Lower bounds from smaller clusters, for charges (+2, +1, −1, −1) of masses (10, 3, 1, 1) in a plane

Four point charges move in a continuous plane, with H = Σ pᵢ²/2mᵢ + Σᵢ<ⱼ qᵢqⱼ/rᵢⱼ and ħ = 1. Particles 1 to 4 have charges +2, +1, −1, −1 and masses 10, 3, 1, 1. E is the bottom of the spectrum, at zero total momentum, with identical particles symmetric in space. Labels such as 13 name groups of particles. Bound E by splitting H.

Bounds are rounded outwards (lower ones down, upper ones up), with each ν in the sums over pairs rounded down. Gaps, and percentages of them, come from the printed numbers.

If H is split into pieces, E is at least the sum of their ground energies. An attraction −g/r with kinetic energy νk²/2, where the momentum k is conjugate to the separation, has the ground energy −2g²/ν. An isolated pair has ν = 1/mᵢ + 1/mⱼ:
attracting pairs | g | ν | energy alone
13, 14 | 2 | 1.1 | −80/11
23, 24 | 1 | 4/3 | −1.5

Drop the repulsions (12, 34) and divide each particle's kinetic energy equally among its attractions. Rounded down, the pairs get ν₁₃ = ν₁₄ = 0.55; ν₂₃ = ν₂₄ = 2/3, so E ≥ −2[2 × 4/0.55 + 2 × 1/(2/3)] ≥ −35.091. Better, particle 1 gives 0.5 to 13 and 0.5 to 14; 2 gives 0.5 to 23 and 0.5 to 24; 3 gives 0.76 to 13 and 0.24 to 23; 4 gives 0.76 to 14 and 0.24 to 24. Then ν₁₃ = ν₁₄ = 0.81; ν₂₃ = ν₂₄ = 0.4066, and E ≥ −2[2 × 4/0.81 + 2 × 1/0.4066] ≥ −29.591.

At zero total momentum p₁ can be eliminated, and any combination Σcₙpₙ with cⱼ − cᵢ = 1 (and c₁ = 0) is conjugate to the separation of i and j. A semidefinite program picks
k₁₃ = 0.219p₂ + p₃ + 0.078p₄, ν₁₃ = 0.952
k₁₄ = 0.219p₂ + 0.078p₃ + p₄, ν₁₄ = 0.952
k₂₃ = −0.528p₂ + 0.472p₃ − 0.085p₄, ν₂₃ = 0.612
k₂₄ = −0.528p₂ − 0.085p₃ + 0.472p₄, ν₂₄ = 0.612
To three decimals, Σνk² is 0.433p₂² + 1.099p₃² + 1.099p₄² + 0.199p₂·p₃ + 0.199p₂·p₄ + 0.199p₃·p₄, and twice the kinetic energy is 0.433p₂² + 1.1p₃² + 1.1p₄² + 0.2p₂·p₃ + 0.2p₂·p₄ + 0.2p₃·p₄. Unrounded, the latter minus the former is positive semidefinite. So E ≥ −2[2 × 4/0.952 + 2 × 1/0.612] ≥ −23.343.

A triple can also keep part of a repulsion. Each takes a positive part of the kinetic form, which fixes its three ν (rounded here, with their shares of the isolated values; the rest of each is spent in triples that lack that pair). Its energy is at least inf (hφ)/φ for its Hamiltonian h and any φ > 0 (Barta). Here log φ is a polynomial of 255 terms in compactified distances, and Bernstein expansions verify the infimum. With optimized shares:
134: potential −1.08/r₁₃ − 1.08/r₁₄ + 1/r₃₄, with ν₁₃ = 0.5276 (48%), ν₁₄ = 0.5276 (48%), ν₃₄ = 0.7731 (39%). Its pair 13 alone would have −4.422, and the triple is above −5.1564.
123 (and likewise 124): potential −0.92/r₁₃ − 1/r₂₃ + 1/r₁₂, with ν₁₃ = 0.5706 (52%), ν₂₃ = 0.9457 (71%), ν₁₂ = 0.1625 (38%). Its pair 13 alone would have −2.967, and the triple is above −3.2031.
No attraction goes to 234. So E ≥ −5.1564 − 2 × 3.2031 ≥ −11.563.

From above, 200 correlated Gaussians give E ≤ −10.906, in ball arithmetic. Relative to that energy:
pieces | E ≥ | gap | seconds
pairs, equal shares | −35.091 | 222% | –
pairs, tuned shares | −29.591 | 171% | –
pairs, mixed momenta | −23.343 | 114% | 0.02
triples | −11.563 | 6.0% | 110
Thus −11.563 ≤ E ≤ −10.906, from the row for triples. Triples close 95% of the gap that pairs leave.

The rest is uncertified. The triples' own trial energies add up to −11.427, so up to about 21% of their gap comes from bounding them, and the rest from the splitting. With the repulsions dropped, the best triples would give about −22.2. In the Gaussian state the repulsion is 2.50 (12) and 3.14 (34), or 45% of the pairs' gap of 12.437. Each triple's mean in that state exceeds its bound. The last column is the loss, relative to |E|, of the best splitting without that triple and its copies.
triple | mean | excess, over all copies | loss without it
134 | −4.8919 | 0.2645 | 29%
123 (×2) | −3.0075 | 0.3912 | 64%

The relaxations' optimal ⟨1/r⟩, beside the Gaussian state's:
pairs | coupling | pairs' optimum | triples' optimum | Gaussians
12 | +2 | dropped | 1.6 | 1.25
13, 14 | −2 | 8.40 | 5.9 | 6.08
23, 24 | −1 | 6.54 | 2.5 | 1.56
34 | +1 | dropped | 2.6 | 3.14